Quantum Max Cut on a graph with 7 vertices and 16 edges

On 7 qubits, hᵢⱼ = (1 − SWAPᵢⱼ)/2 projects on a singlet. Bound the top eigenvalue λ of Σ hᵢⱼ over the 16 edges 1–2, 2–3, 2–4, 2–5, 2–6, 2–7, 3–4, 3–5, 3–6, 3–7, 4–5, 4–6, 4–7, 5–6, 5–7, 6–7.

Bounds are rounded outwards (lower ones down, upper ones up). Percentages come from the printed bounds, and the share of λ that the matching achieves is rounded down.

Any state's score bounds λ from below. A maximum cut, {1,5,6,7} | {2,3,4}, misses 2–3, 2–4, 3–4, 5–6, 5–7, 6–7, and scores 10/2 as a product state. Singlets on the matching 2–7, 3–6, 4–5 leave 1/4 on the other edges, and score 3 + 13/4 = 6.25.

From above, a star of d edges has Σh ≤ (d+1)/2, so the positive parts of 2⟨h⟩ − 1 form a fractional matching. Its dual, yᵢ + yⱼ ≥ 1 with y = 1/2 on every vertex, gives λ ≤ (16 + 3.5)/2 = 9.75.

Squares of Hermitian operators are nonnegative, and expand by h² = h and {hᵢⱼ, hᵢₖ} = (hᵢⱼ + hᵢₖ − hⱼₖ)/2. Images are under the 120 symmetries generated by (6 7), (5 6), (3 4) and (4 5).
  (10 − 7h₁₂ − 2(h₂₃ + h₂₄ + h₂₅ + h₂₆ + h₂₇))² ≤ 100 − 56h₁₂ − 21(h₂₃ + h₂₄ + h₂₅ + h₂₆ + h₂₇) − 2(h₃₄ + h₃₅ + h₃₆ + h₃₇ + h₄₅ + h₄₆ + h₄₇ + h₅₆ + h₅₇ + h₆₇) (non-edges dropped), weight 10
  (8 − 3h₂₃ − 4(h₃₄ + h₃₅ + h₃₆ + h₃₇))² = 64 − 15h₂₃ − 18(h₃₄ + h₃₅ + h₃₆ + h₃₇) − 6(h₂₄ + h₂₅ + h₂₆ + h₂₇) − 8(h₄₅ + h₄₆ + h₄₇ + h₅₆ + h₅₇ + h₆₇), weight 9, 5 images
The weighted sum is ≥ 0, with constant 10×100 + 5×9×64 = 3880. Dropping non-edges, each coefficient of −h should reach 560:
  1–2: 10×56 = 560
  2–3, 2–4, 2–5, 2–6, 2–7: 10×21 + 9×15 + 4×9×6 = 561
  10 edges like 3–4: 10×2 + 2×9×18 + 3×9×8 = 560
So λ ≤ 3880/560 < 6.9286.

Diagonalization certifies 6.49999 ≤ λ ≤ 6.50001. Measured from the lower end, the stars are 50% off and these squares 6.6%. At level k of a hierarchy, a semidefinite program finds the best sum of squares of degree-k polynomials in Paulis or swaps:
  Pauli level 1 (4 moments): λ ≤ 7.0001, 7.7% off
  swap level 1 (9 moments): λ ≤ 6.6251, 1.9% off
  Pauli level 2 (9 moments): λ ≤ 6.6251, 1.9% off
  swap level 2 (13 moments, 0.1 s): λ ≤ 6.50001, <0.001% off

Uncertified ⟨h⟩ at swap level 1 (in brackets, one of several top eigenstates, symmetrized), for one edge of each symmetry class: 1.00 (0.75) on 1–2, 0.25 (0.35) on 2–3, 0.44 (0.40) on 3–4. The relaxation puts 4.375 on the 10 pairs within {3…7}, where a total spin ≥ 1/2 allows (5 − 1)(5 + 3)/8 = 4. That constraint alone gives 6.50001, closing over 99% of the gap. Summed before rounding, the relaxation puts 4.375 on 3–4, 3–5, 3–6, 3–7, 4–5, 4–6, 4–7, 5–6, 5–7, 6–7, whose top eigenvalue is ≈ 4.000. That constraint alone gives 6.50001, closing over 99% of the gap.

Total spin 7/2 scores 0. For each lower total spin S, the top eigenvalue, and its bound from swap level 1 with ⟨hS²⟩ = S(S+1)⟨h⟩ imposed:
  S = 5/2, irrep [6,1], dimension 7 − 1 = 6: 3.5; bound 3.501
  S = 3/2, irrep [5,2], dimension 21 − 7 = 14: 5.5; bound 5.501
  S = 1/2, irrep [4,3], dimension 35 − 21 = 14: 6.5; bound 6.501
Only S = 1/2 has a bound reaching λ.

By the printed squares alone, the matching achieves 6.25/6.9286 ≥ 90.2% of λ.